Charge transfer with four strictly correlated electrons on 10 sites of a simple cubic lattice

A finite lattice model has four electrons, at most one per site. The sites are A (0,0,0), B (0,1,0), C (0,2,0), D (0,0,1), E (0,1,1), F (1,2,1), G (0,0,2), H (0,1,2), J (1,1,2), K (0,2,2). The Coulomb pair energy 36/r is rounded to w = 36, 25, 21, 18, 16, 15, 13 at squared distances r² = 1, 2, 3, 4, 5, 6, 8. For 0 ≤ x ≤ 0.75 the mean occupations are ρ = A 0.3, B 0.75 − x, C 0.35, D 0.55, E 0.5, F 0.5, G 0.3, H 0.55, J x, K 0.2. A plan is a mixture of configurations (lists of occupied sites) with these means, and V(x) is the least mean repulsion of any plan.

The pair energies are
   B  C  D  E  F  G  H  J  K
A 36 18 36 25 15 18 16 15 13
B    36 25 36 21 16 18 16 16
C       16 25 25 13 16 15 18
D          36 16 36 25 21 16
E             25 25 36 25 25
F                15 21 25 25
G                   36 25 18
H                      36 36
J                         25

Lower bounds. For a potential u on the sites, let c be the least of repulsion minus summed u over the 210 configurations. Averaging over a plan gives V(x) ≥ c + Σ u_i ρ_i(x), a line of slope u_J − u_B. Each u below is optimal at the stated x, and a configuration that attains c is in brackets.
1. At x = 0, u = (16, 40, 13, 19, 43, 3, 1, 13, 0, 1) has c = 151 − 100 = 51 (ABEK) and Σuρ = 80.45 − 40x, so V ≥ 131.45 − 40x.
2. At x = 0.75, u = (8, 7, 0, 28, 39, 15, 21, 36, 25, 16) has c = 123 − 83 = 40 (AEFG) and Σuρ = 79.35 + 18x, so V ≥ 119.35 + 18x.
3. Lines 1 and 2 cross at x ≈ 0.21, where u = (1, 13, 1, 16, 37, 0, 6, 18, 5, 1) has c = 124 − 45 = 79 (ACEG) and Σuρ = 49.6 − 8x, so V ≥ 128.6 − 8x.
4. Lines 1 and 3 cross at x ≈ 0.09, where u = (7, 31, 13, 19, 43, 3, 1, 13, 0, 1) has c = 124 − 64 = 60 (ACEG) and Σuρ = 71 − 31x, so V ≥ 131 − 31x.
5. Lines 2 and 3 cross at x ≈ 0.36, where u = (5, 7, 0, 20, 34, 4, 10, 25, 14, 5) has c = 123 − 53 = 70 (ACEJ) and Σuρ = 54.5 + 7x, so V ≥ 124.5 + 7x.
6. Lines 3 and 4 cross at x ≈ 0.10, where u = (6, 18, 6, 21, 37, 0, 9, 21, 8, 6) has c = 124 − 58 = 66 (ACEG) and Σuρ = 62.9 − 10x, so V ≥ 128.9 − 10x.
7. Lines 3 and 5 cross at x ≈ 0.27, where u = (0, 7, 0, 15, 34, 2, 5, 22, 9, 5) has c = 136 − 56 = 80 (ACEH) and Σuρ = 46.1 + 2x, so V ≥ 126.1 + 2x.
8. Lines 2 and 5 cross at x ≈ 0.47, where u = (5, 7, 0, 25, 39, 12, 18, 33, 22, 13) has c = 123 − 74 = 49 (AEFG) and Σuρ = 72.15 + 15x, so V ≥ 121.15 + 15x.
9. Lines 5 and 7 cross at x = 0.32, where u = (3, 7, 0, 18, 34, 2, 8, 25, 12, 5) has c = 136 − 62 = 74 (ACEH) and Σuρ = 51.2 + 5x, so V ≥ 125.2 + 5x.
10. Lines 5 and 8 cross at x ≈ 0.42, where u = (5, 7, 0, 25, 39, 9, 15, 30, 19, 10) has c = 123 − 68 = 55 (AEFG) and Σuρ = 67.5 + 12x, so V ≥ 122.5 + 12x.

Upper bounds. At both ends, and wherever the highest line changes, a plan attains it:
x = 0: 0.4 BDFH + 0.15 ACEG + 0.1 BCDH + 0.1 BEFG + 0.05 ABEK + 0.05 ACEH + 0.05 ACEK + 0.05 BDEK + 0.05 BEGK costs 0.4·126 + 0.15·124 + 0.1·136 + 0.1·138 + 0.05·151 + 0.05·136 + 0.05·124 + 0.05·154 + 0.05·136 = 131.45.
Lines 1 and 4, x = 0.45/9 = 0.05: 0.45 BDFH + 0.15 ACEG + 0.1 BEGK + 0.05 ACEH + 0.05 ACEJ + 0.05 ACEK + 0.05 BCDH + 0.05 BDEK + 0.05 BEFG costs 0.45·126 + 0.15·124 + 0.1·136 + 0.05·136 + 0.05·123 + 0.05·124 + 0.05·136 + 0.05·154 + 0.05·138 = 129.45.
Lines 4 and 6, x = 2.1/21 = 0.1: 0.5 BDFH + 0.15 ACEG + 0.15 BEGK + 0.1 ACEJ + 0.05 ACEH + 0.05 CDEK costs 0.5·126 + 0.15·124 + 0.15·136 + 0.1·123 + 0.05·136 + 0.05·136 = 127.9.
Lines 6 and 3, x = 0.3/2 = 0.15: 0.5 BDFH + 0.1 ACEG + 0.1 ACEJ + 0.1 BEGK + 0.05 ACEH + 0.05 AEGK + 0.05 CDEJ + 0.05 CEGK costs 0.5·126 + 0.1·124 + 0.1·123 + 0.1·136 + 0.05·136 + 0.05·124 + 0.05·138 + 0.05·124 = 127.4.
Lines 3 and 7, x = 2.5/10 = 0.25: 0.5 BDFH + 0.15 AEGK + 0.1 ACEJ + 0.1 CEGJ + 0.05 ACEH + 0.05 CDEJ + 0.05 CEGK costs 0.5·126 + 0.15·124 + 0.1·123 + 0.1·128 + 0.05·136 + 0.05·138 + 0.05·124 = 126.6.
Lines 7 and 9, x = 0.9/3 = 0.3: 0.45 BDFH + 0.15 AEGK + 0.15 CEGJ + 0.05 ACEH + 0.05 ACEJ + 0.05 AEJK + 0.05 CDEJ + 0.05 CDFH costs 0.45·126 + 0.15·124 + 0.15·128 + 0.05·136 + 0.05·123 + 0.05·128 + 0.05·138 + 0.05·119 = 126.7.
Lines 9 and 5, x = 0.7/2 = 0.35: 0.4 BDFH + 0.15 AEGK + 0.15 CEGJ + 0.05 ACEJ + 0.05 AEFH + 0.05 AEJK + 0.05 CDEJ + 0.05 CDFH + 0.05 CDHJ costs 0.4·126 + 0.15·124 + 0.15·128 + 0.05·123 + 0.05·138 + 0.05·128 + 0.05·138 + 0.05·119 + 0.05·129 = 126.95.
Lines 5 and 10, x = 2/5 = 0.4: 0.35 BDFH + 0.15 CEGJ + 0.1 AEGK + 0.1 AEJK + 0.1 CDFH + 0.05 AEFH + 0.05 AEGJ + 0.05 CDEJ + 0.05 CDHJ costs 0.35·126 + 0.15·128 + 0.1·124 + 0.1·128 + 0.1·119 + 0.05·138 + 0.05·133 + 0.05·138 + 0.05·129 = 127.3.
Lines 10 and 8, x = 1.35/3 = 0.45: 0.3 BDFH + 0.15 CDFH + 0.15 CEGJ + 0.1 AEGJ + 0.1 AEJK + 0.05 AEFH + 0.05 AEGK + 0.05 CDHJ + 0.05 DEJK costs 0.3·126 + 0.15·119 + 0.15·128 + 0.1·133 + 0.1·128 + 0.05·138 + 0.05·124 + 0.05·129 + 0.05·148 = 127.9.
Lines 8 and 2, x = 1.8/3 = 0.6: 0.2 CDHJ + 0.15 BDFH + 0.15 CDFH + 0.15 EFGJ + 0.1 AEGJ + 0.1 AEJK + 0.05 AEFH + 0.05 AEGK + 0.05 DEJK costs 0.2·129 + 0.15·126 + 0.15·119 + 0.15·140 + 0.1·133 + 0.1·128 + 0.05·138 + 0.05·124 + 0.05·148 = 130.15.
x = 0.75: 0.2 CDHJ + 0.15 CDFH + 0.15 DFHJ + 0.15 EFGJ + 0.1 AEGJ + 0.1 AEJK + 0.05 AEFH + 0.05 AEGK + 0.05 DEJK costs 0.2·129 + 0.15·119 + 0.15·144 + 0.15·140 + 0.1·133 + 0.1·128 + 0.05·138 + 0.05·124 + 0.05·148 = 132.85.
Mixing neighbouring plans attains it in between, so V is exact throughout. Its greatest sag below its end-to-end chord is 5.32, and relative to that the largest gap was 72% with 2 lines, 23% with 3 or 4, 7.4% with 5 to 7 and 1.8% with 8 or 9.

At a kink two potentials are optimal, so their difference stops a combination of counts n from fluctuating:
x | slope | in every optimal plan
0.05 | −40 → −31 | n(AB) = 1
0.1 | −31 → −10 | 21n(B) + 15n(C) + 14n(E) + 11n(F) + 9n(A) + 6n(D) + 3n(K) = 38, and also n(BC) = 1
0.15 | −10 → −8 | 5n(EF) + 2n(GHJ) = 7
0.25 | −8 → 2 | 5n(HJK) + 3n(F) − 2n(E) − 5n(B) = 3, and also n(BE) = 1
0.3 | 2 → 5 | n(ADGHJ) = 2
0.35 | 5 → 7 | n(ADFGJ) = 2
0.4 | 7 → 12 | n(ABC) = 1
0.45 | 12 → 15 | n(FGHJK) = 2
0.6 | 15 → 18 | n(BCE) = 1
For any bias b between −31 and −10, V(x) − bx is least at x = 0.1.